Where are the electrons of Po²⁺?

The polonium ion Po²⁺ has 82 electrons and a fixed nucleus, with H = Σᵢ(−½∇ᵢ² − 84/rᵢ) + W (continuum, nonrelativistic, atomic units), where W sums 1/rᵢⱼ over 3321 pairs. Let n count the electrons within R of the nucleus. Bound ⟨n⟩ in an exact ground state, of energy E, for R = 0.024, 0.083, 0.22, 0.67 and 2.9 bohr.

Bounds are rounded outwards (lower ones down, upper ones up). The gap and percentages come from the printed numbers.

The Hartree–Fock determinant [Xe] 4f¹⁴ 5d¹⁰ 6s² 6p² ³P gives E ≤ −20675. So for any number t, a lower bound L on H + tn gives, in the ground state, t⟨n⟩ ≥ L − E ≥ L + 20675. Smearing the 82 electrons to Gaussians of width s lowers their repulsion, and their difference from a screening charge (charges q shaped like exp(−r²/a²)) has a positive Coulomb energy. Dropping that square gives Onsager's inequality W ≥ Σᵢu(rᵢ) − D, with u(r) = maxₛ[Σq erf(r/√(a² + s²))/r − 1/(√(2π)s)] and D = ΣΣqq′/√(π(a² + a′²)). That leaves independent electrons, whose lowest levels we add up. At t = 0, (q, a) = (3.9, 0.026), (15.2, 0.095), (35.9, 0.3), (25.8, 0.91) gives D ≤ 8068.87 (the unrounded sum of self-energies near 233, 970, 1714, 292 and cross terms near 679, 525, 125, 1957, 484, 1091). At a few radii, with one term for each Gaussian and the smeared electron's self-energy last, adding the terms as rounded:

r | best s | u(r) | screened charge 84 − ru
0.01 | 0.013 | 146 + 178 + 135 + 32 − 31 = 460 | 79.4
0.03 | 0.017 | 108 + 172 + 134 + 32 − 23 = 423 | 71.3
0.1 | 0.037 | 38.9 + 126.9 + 129.3 + 31.8 − 10.8 = 316.1 | 52.4
0.3 | 0.087 | 13.0 + 50.6 + 98.8 + 30.7 − 4.6 = 188.5 | 27.5
1 | 0.31 | 3.90 + 15.20 + 35.86 + 22.16 − 1.29 = 75.83 | 8.2
3 | 1.2 | 1.30 + 5.06 + 11.96 + 8.56 − 0.33 = 26.55 | 4.4

Lower bounds on the filled levels of −½∇² − 84/r + u are 1s² −3082.61, 2s² −528.31, 2p⁶ −511.00, 3s² −130.05, 3p⁶ −121.40, 3d¹⁰ −104.86, 4s² −31.28, 4p⁶ −27.35, 4d¹⁰ −19.98, 4f¹⁴ −9.85, 5s² −6.70, 5p⁶ −5.27, 5d¹⁰ −2.85, 6s² −1.67, 6p² −1.33, so E ≥ −12968.82 − 8068.87 ≥ −21038. That gap, 363 or 1.8% of the upper bound's size, gets divided by t, so t can't be small, while a large t distorts the atom.

The term tn is a barrier of radius R for t > 0, which bounds the count from below, and a well for t < 0, which bounds it from above. The screening is refitted each time. The table has the best t tried from a round series, and, if that gives information, a smaller and a larger one.

R | t | L | count
0.024 | 700 | −19697 | ≥ 1.3
0.024 | 1500 | −18327 | ≥ 1.5
0.024 | 3000 | −16328 | ≥ 1.4
0.024 | −700 | −22525 | ≤ 2.7
0.024 | −1500 | −24437 | ≤ 2.6
0.024 | −3000 | −28920 | ≤ 2.8
0.083 | 150 | −19593 | ≥ 7.2
0.083 | 300 | −18298 | ≥ 7.9
0.083 | 700 | −15810 | ≥ 6.9
0.083 | −150 | −22648 | ≤ 13.2
0.083 | −300 | −24460 | ≤ 12.7
0.083 | −700 | −30406 | ≤ 14.0
0.22 | 50 | −19696 | ≥ 19.5
0.22 | 100 | −18478 | ≥ 21.9
0.22 | 200 | −16630 | ≥ 20.2
0.22 | −50 | −22514 | ≤ 36.8
0.22 | −100 | −24181 | ≤ 35.1
0.22 | −200 | −28104 | ≤ 37.2
0.67 | 20 | −19891 | ≥ 39.2
0.67 | 50 | −18508 | ≥ 43.3
0.67 | 100 | −16924 | ≥ 37.5
0.67 | −20 | −22304 | ≤ 81.5
0.67 | −50 | −24487 | ≤ 76.3
0.67 | −100 | −28460 | ≤ 77.9
2.9 | 15 | −19967 | ≥ 47.2
2.9 | 30 | −19066 | ≥ 53.6
2.9 | 70 | −17129 | ≥ 50.6
2.9 | −700 | −78437 | ≤ 82.6 (no information)

For the barrier of height 100 and radius 0.22, (q, a) = (3.4, 0.024), (11.3, 0.084), (38.6, 0.32), (27.7, 0.97) gives D ≤ 7070.54 and, per electron, the lower bounds 1s² −3021.43, 2s² −462.02, 2p⁶ −446.19, 3s² −91.14, 3p⁶ −79.23, 3d¹⁰ −54.87, 4s² −25.87, 4p⁶ −21.92, 4d¹⁰ −14.84, 4f¹⁴ −11.06, 5s² −5.99, 5p⁶ −4.64, 5d¹⁰ −2.45, 6s² −1.50, 6p² −1.19, so H + tn ≥ −11406.60 − 7070.54 ≥ −18478. Hence ⟨n⟩ ≥ (−18478 + 20675)/100 ≥ 21.9. Keeping the screening of t = 0 would give only 20.6.

For the well of depth 100 and radius 0.22, (q, a) = (4.3, 0.027), (19.9, 0.11), (31.9, 0.25), (24.7, 0.89) gives D ≤ 9412.19 and, per electron, the lower bounds 1s² −3140.20, 2s² −589.51, 2p⁶ −571.29, 3s² −181.01, 3p⁶ −175.16, 3d¹⁰ −163.69, 4s² −31.08, 4p⁶ −26.90, 4f¹⁴ −23.53, 4d¹⁰ −19.97, 5s² −6.53, 5p⁶ −5.12, 5d¹⁰ −2.92, 6s² −1.64, 6p² −1.32, so H + tn ≥ −14768.62 − 9412.19 ≥ −24181. Hence ⟨n⟩ ≤ (−24181 + 20675)/(−100) ≤ 35.1. Keeping the screening of t = 0 would give only 36.8.

Taking the best rows, and that the count lies between 0 and 82:

R | subshells with ⟨r⟩ < R | determinant's count | certified count | enclosed charge 84 − ⟨n⟩
0.024 | 1s | 2.0 | 1.5 to 2.6 | 81.4 to 82.5
0.083 | 1s 2s 2p | 10.0 | 7.9 to 12.7 | 71.3 to 76.1
0.22 | 1s 2s 2p 3s 3p 3d | 27.7 | 21.9 to 35.1 | 48.9 to 62.1
0.67 | 1s 2s 2p 3s 3p 3d 4s 4p 4d 4f | 59.9 | 43.3 to 76.3 | 7.7 to 40.7
2.9 | 1s 2s 2p 3s 3p 3d 4s 4p 4d 4f 5s 5p 5d 6s 6p | 81.0 | 53.6 to 82.0 | 2.0 to 30.4

The intervals span 55%, 48%, 48%, 55% and 35% of the determinant's counts. On average at most 28.4 electrons lie beyond 2.9 bohr.